Moment hierarchy for the transverse-field Ising ferromagnet on the pendant-spin square lattice, J = (−1, −1), h = 2

Spins 1/2 with Pauli matrices X, Y, Z sit on the infinite square lattice with one extra site hanging from every site. Its 2D cell has two sites (A, B), and A(1,0) is A shifted by (1,0) cells. Each cell's three bonds form two symmetry classes:
class 1, J₁ = −1: A–A(1,0), A–A(0,1) (making a connected net)
class 2, J₂ = −1: A–B (to the pendant sites, making dimers)
H = Σ J ZᵢZⱼ − h Σ Xᵢ counts each bond once, with h = 2. Bound the ground-state energy per site, e.

Bounds and proved ranges are rounded outwards (lower ends down, upper ends up). Gaps and percentages come from the printed numbers.

Let z₁, z₂ be the means of ⟨ZZ⟩ over each class and x(A), x(B) those of ⟨X⟩ over each letter's sites. Then e = −z₁ − 0.5 z₂ − x(A) − x(B). Squares give a first bound. Products are symmetrized, so that anticommuting strings cancel, and a string outside H is bounded by ±1.
Call A site 0 and A(1,0), A(−1,0), A(0,1), A(0,−1), B sites 1 to 5, with T₁ = Z₀Z₁+Z₀Z₂+Z₀Z₃+Z₀Z₄, T₂ = Z₀Z₅ and T₃ = X₀. For V = −1.41 + 0.25 T₁ + T₃,
  0 ≤ V² = 1.9881 − 0.705 T₁ − 2.82 T₃ + 0.0625 T₁² + 0.5 T₁T₃ + T₃².
On average T₁ = 4z₁, T₃ = x(A), T₁² ≤ 16, T₁T₃ = 0 and T₃² = 1, so −2.82 z₁ − 2.82 x(A) ≥ −3.9881.
Call B site 0 and A site 1, with T₁ = Z₀Z₁ and T₂ = X₀. For V = −1.12 + 0.5 T₁ + T₂,
  0 ≤ V² = 1.2544 − 1.12 T₁ − 2.24 T₂ + 0.25 T₁² + T₁T₂ + T₂².
On average T₁ = z₂, T₂ = x(B), T₁² = 1, T₁T₂ = 0 and T₂² = 1, so −1.12 z₂ − 2.24 x(B) ≥ −2.5044.
Multiplying by 0.3546 and 25/56 and adding gives e ≥ −2.53222 + R, with the remainder R = −0.00003 z₁ − 0.00003 x(A) (rounded away from zero). Since z₁ ≤ 1 and x(A) ≤ 1, R ≥ −0.00006. So e ≥ −2.5323.

Any state bounds e from above. These repeat a unit along the given cell vectors, perhaps with commuting or disjoint gates on top, so that interval arithmetic can evaluate them on the infinite lattice.
optimized unit | repeated by | e ≤
two unentangled spins | (1,0) (0,1) | −2.3426
two spins with 3 commuting gates exp(−iθSᶻSᶻ), one a bond, in local axes | (1,0) (0,1) | −2.3534
one 16-site cluster | (2,−2) (1,3) | −2.3524
one 16-site cluster joined by two 4-site gates | (2,2) (2,−2) | −2.3540

The matrix ⟨P†Q⟩ over any list of operators is positive semidefinite in every state. A ground state averaged over symmetries keeps its energy, so entries can be equated under translations and 8 point operations, and many vanish or coincide by spin symmetries and time reversal. Optimizing over the remaining entries, or moments, is a semidefinite program, whose dual certificate is verified in interval arithmetic. Lists are centred on A and B, with 1 included, and reach is the sum of an operator's sites' distances from the centre, in bonds. For example, with A, A(1,0), B, A(−1,0) as sites 0 to 3, the matrix's real part includes
P \ Q | Z₀ | Z₁ | Z₂ | Z₃ | iY₀
Z₀ | 1 | z₁ | z₂ | z₁ | x(A)
Z₁ | z₁ | 1 | ⟨Z₁Z₂⟩ | ⟨Z₁Z₃⟩ | 0
Z₂ | z₂ | ⟨Z₁Z₂⟩ | 1 | ⟨Z₁Z₂⟩ | 0
Z₃ | z₁ | ⟨Z₁Z₃⟩ | ⟨Z₁Z₂⟩ | 1 | 0
iY₀ | x(A) | 0 | 0 | 0 | 1

rung | operators added (how many at each centre) | moments | e ≥ | relative gap to −2.3540 | uncertified z₁, z₂, x(A), x(B) | seconds
1 | X, Y, Z to reach 1 (18+6); H's own bond strings to reach 1 (5+1) | 21 | −2.4135 | 2.5% | 0.73, 0.41, 0.56, 0.91 | <0.1
2 | X, Y, Z to reach 3 (114+54); H's own bond strings to reach 5 (49+21) | 209 | −2.3818 | 1.2% | 0.75, 0.41, 0.51, 0.91 | 0.2
3 | other Pauli strings on bonds to reach 1 (40+8) | 386 | −2.3624 | 0.36% | 0.75, 0.38, 0.50, 0.92 | 0.4
4 | products of spins two steps apart to reach 2 (198+36) | 1292 | −2.3582 | 0.18% | 0.76, 0.38, 0.49, 0.92 | 2
5 | X, Y, Z to reach 6 (438+306); H's own bond strings to reach 9 (141+89); other Pauli strings on bonds to reach 3 (168+40) | 4329 | −2.3561 | 0.089% | 0.76, 0.38, 0.49, 0.92 | 52
Three-spin products live on connected triples.

Starting from rung 4's −2.3582, each group of operators is either dropped or extended by one shell, and the extensions' gains were used to choose rung 5:
operators | e ≥ if dropped | next reach (how many) | moments | e ≥ if extended
X, Y, Z | −2.3605 | 4 (198+114) | 1735 | −2.3573
H's own bond strings | −2.3587 | 7 (89+49) | 1551 | −2.3582
other Pauli strings on bonds | −2.3599 | 3 (168+40) | 2043 | −2.3570
products of spins two steps apart | −2.3624 | not run | – | –
three-spin products | absent | 2 (270+0) | 2258 | −2.3569
Dropping products of spins two steps apart costs most, 0.0042 or 100% of that rung's gap. Adding other Pauli strings on bonds gained 0.0194 at first, but only 0.0017 of that is lost by dropping them now.

Rung 5 raises the −2.5323 worked out above to −2.3561, with a separate certificate that isn't printed. So −2.3561 ≤ e ≤ −2.3540. Quantum Monte Carlo on 968 sites at temperature 1/10 gives an uncertified −2.3539 ± 0.0005, which is 0.0001 above the upper bound, but within its error of it. Minimizing and maximizing a mean under rung 4 and e ≤ −2.3540 bounds it too.
symmetry-averaged mean | rung 5, uncertified | best trial state | proved range
z₁ | 0.762 | 0.768 | 0.688 to 0.819
z₂ | 0.380 | 0.380 | 0.304 to 0.452
x(A) | 0.487 | 0.480 | not run
x(B) | 0.916 | 0.916 | 0.878 to 0.948
ZZ on A–A(1,1) (2 steps) | 0.752 | not run | 0.670 to 0.814
ZZ on A–B(1,0) (2 steps) | 0.343 | not run | 0.264 to 0.417
ZZ on A–B(1,1) (3 steps) | 0.340 | not run | 0.259 to 0.416
ZZ on A–A(2,1) (3 steps) | 0.750 | not run | not run
ZZ on A–B(2,1) (4 steps) | 0.339 | not run | not run

At other values of h, rung 4 and a state with commuting gates, its repeating unit and angles chosen afresh for each row, give these bounds, beside the rung's uncertified means:
h | e ≥ | e ≤ | relative gap | z₁ | z₂ | x(A) | x(B) | ZZ on A–A(1,1)
0.5 | −1.5720 | −1.5719 | 0.0064% | 0.99 | 0.89 | 0.10 | 0.45 | 0.99
1 | −1.7619 | −1.7615 | 0.023% | 0.95 | 0.68 | 0.22 | 0.72 | 0.95
1.5 | −2.0311 | −2.0294 | 0.084% | 0.88 | 0.51 | 0.35 | 0.85 | 0.87
2.5 | −2.7350 | −2.7244 | 0.39% | 0.59 | 0.28 | 0.65 | 0.95 | 0.57
3 | −3.1581 | −3.1398 | 0.58% | 0.39 | 0.21 | 0.80 | 0.98 | 0.33
4 | −4.1005 | −4.0900 | 0.26% | 0.16 | 0.13 | 0.95 | 0.99 | 0.07